The critical coupling of an exponential well

(a) A particle in three dimensions has H = p² − λv, with ħ = 1, v = q + q²/2 and q = e^(−r). Enclose the coupling λ₁ above which it has a negative level.
(b) As in (a), with v = q + 2q².
(c) As in (a), with v = q + 3q².

Bounds are rounded outwards (lower ones down, upper ones up), and β is rounded up. Gaps and percentages come from the rounded numbers as printed.

(a) The lowest state is an s wave. Let f = rψ, which vanishes at r = 0 and is bounded at zero energy. Let G invert f ↦ −f″; here Gqⁿ = (1 − qⁿ)/n². Then 1/λ₁ is the top eigenvalue of the positive Birman–Schwinger operator K = Gv. The trace of K is ∫rv dr = 9/8, so λ₁ ≥ 8/9 > 0.8888.

For f > 0 and g = Kf, −g″ = vf, so Barta's inequality and the Rayleigh quotient of g give inf f/g ≤ λ₁ ≤ ∫vfg/∫vg². Integrals use ∫qⁿ dr = 1/n.

With f = 1 − q, vf = q − q²/2 − q³/2 and g = (1/72)h, where h = 59 − 72q + 9q² + 4q³.
  (59 − 13q − 4q²)(f/g − 72/59) = 936q/59 + 288q²/59 ≥ 0
  ∫vfh = 59 − 203/4 + 31/6 + 71/8 − 13/10 − 1/3 = 2479/120
  ∫vh² = 3481 − 13511/4 + 666 + 2299/4 − 907/5 − 117/4 + 52/7 + 1 = 159849/140
So λ₁ ≥ 72/59 > 1.2203 and λ₁ ≤ 72·(2479/120)/(159849/140) = 69412/53283 < 1.3028.

By the trace, K's other eigenvalues are at most 9/8 − 53283/69412 ≤ 0.36 = β. This f has ∫vf² = 1 − 3/4 + 1/8 = 3/8, and Temple's inequality for K gives λ₁ ≥ (∫vfg − β∫vf²)/(∫vg² − β∫vfg) = (2479/8640 − 0.36·(3/8))/(17761/80640 − 0.36·(2479/8640)) > 1.2989.

So 1.2989 ≤ λ₁ ≤ 1.3028, a gap of 0.30% of λ₁ itself. Numerically (uncertified) λ₁ ≈ 1.30173. On the same scale the lower bounds 0.8888, 1.2203 and 1.2989 miss it by 32%, 6.3% and 0.22%, and the upper by 0.082%.

(b) The trace of K is ∫rv dr = 3/2, so λ₁ ≥ 2/3 > 0.66666.

With f = 1 − q, vf = q + q² − 2q³ and g = (1/36)h, where h = 37 − 36q − 9q² + 8q³.
  (37 + q − 8q²)(f/g − 384/395) = 12/395 − 384q/395 + 3072q²/395 = (3072/395)(q − 1/16)² ≥ 0
  ∫vfh = 37 + 1/2 − 119/3 + 71/4 + 26/5 − 8/3 = 1087/60
  ∫vh² = 1369 + 37 − 1566 + 625 + 397 − 189 − 32 + 16 = 657
So λ₁ ≥ 384/395 > 0.97215 and λ₁ ≤ 36·(1087/60)/657 = 1087/1095 < 0.99270.

By the trace, K's other eigenvalues are at most 3/2 − 1095/1087 ≤ 0.5 = β. This f has ∫vf² = 1 − 1 + 1/2 = 1/2, and Temple's inequality for K gives λ₁ ≥ (∫vfg − β∫vf²)/(∫vg² − β∫vfg) = (1087/2160 − 0.5·(1/2))/(73/144 − 0.5·(1087/2160)) = 1094/1103 > 0.99184.

So 0.99184 ≤ λ₁ ≤ 0.99270, a gap of 0.087% of λ₁ itself. Numerically (uncertified) λ₁ ≈ 0.992510. On the same scale the lower bounds 0.66666, 0.97215 and 0.99184 miss it by 33%, 2.1% and 0.068%, and the upper by 0.019%.

(c) The trace of K is ∫rv dr = 7/4, so λ₁ ≥ 4/7 > 0.571428.

With f = 1 − q, vf = q + 2q² − 3q³ and g = (1/6)h, where h = 7 − 6q − 3q² + 2q³.
  (7 + q − 2q²)(f/g − 16/19) = 2/19 − 16q/19 + 32q²/19 = (32/19)(q − 1/4)² ≥ 0
  ∫vfh = 7 + 4 − 12 + 7/2 + 13/5 − 1 = 41/10
  ∫vh² = 49 + 63/2 − 86 + 23/2 + 177/5 − 19/2 − 32/7 + 3/2 = 1009/35
So λ₁ ≥ 16/19 > 0.842105 and λ₁ ≤ 6·(41/10)/(1009/35) = 861/1009 < 0.853321.

By the trace, K's other eigenvalues are at most 7/4 − 1009/861 ≤ 0.58 = β. This f has ∫vf² = 1 + 1/2 − 5/3 + 3/4 = 7/12, and Temple's inequality for K gives λ₁ ≥ (∫vfg − β∫vf²)/(∫vg² − β∫vfg) = (41/60 − 0.58·(7/12))/(1009/1260 − 0.58·(41/60)) = 21735/25481 > 0.852988.

So 0.852988 ≤ λ₁ ≤ 0.853321, a gap of 0.039% of λ₁ itself. Numerically (uncertified) λ₁ ≈ 0.8532677. On the same scale the lower bounds 0.571428, 0.842105 and 0.852988 miss it by 33%, 1.3% and 0.033%, and the upper by 0.0062%.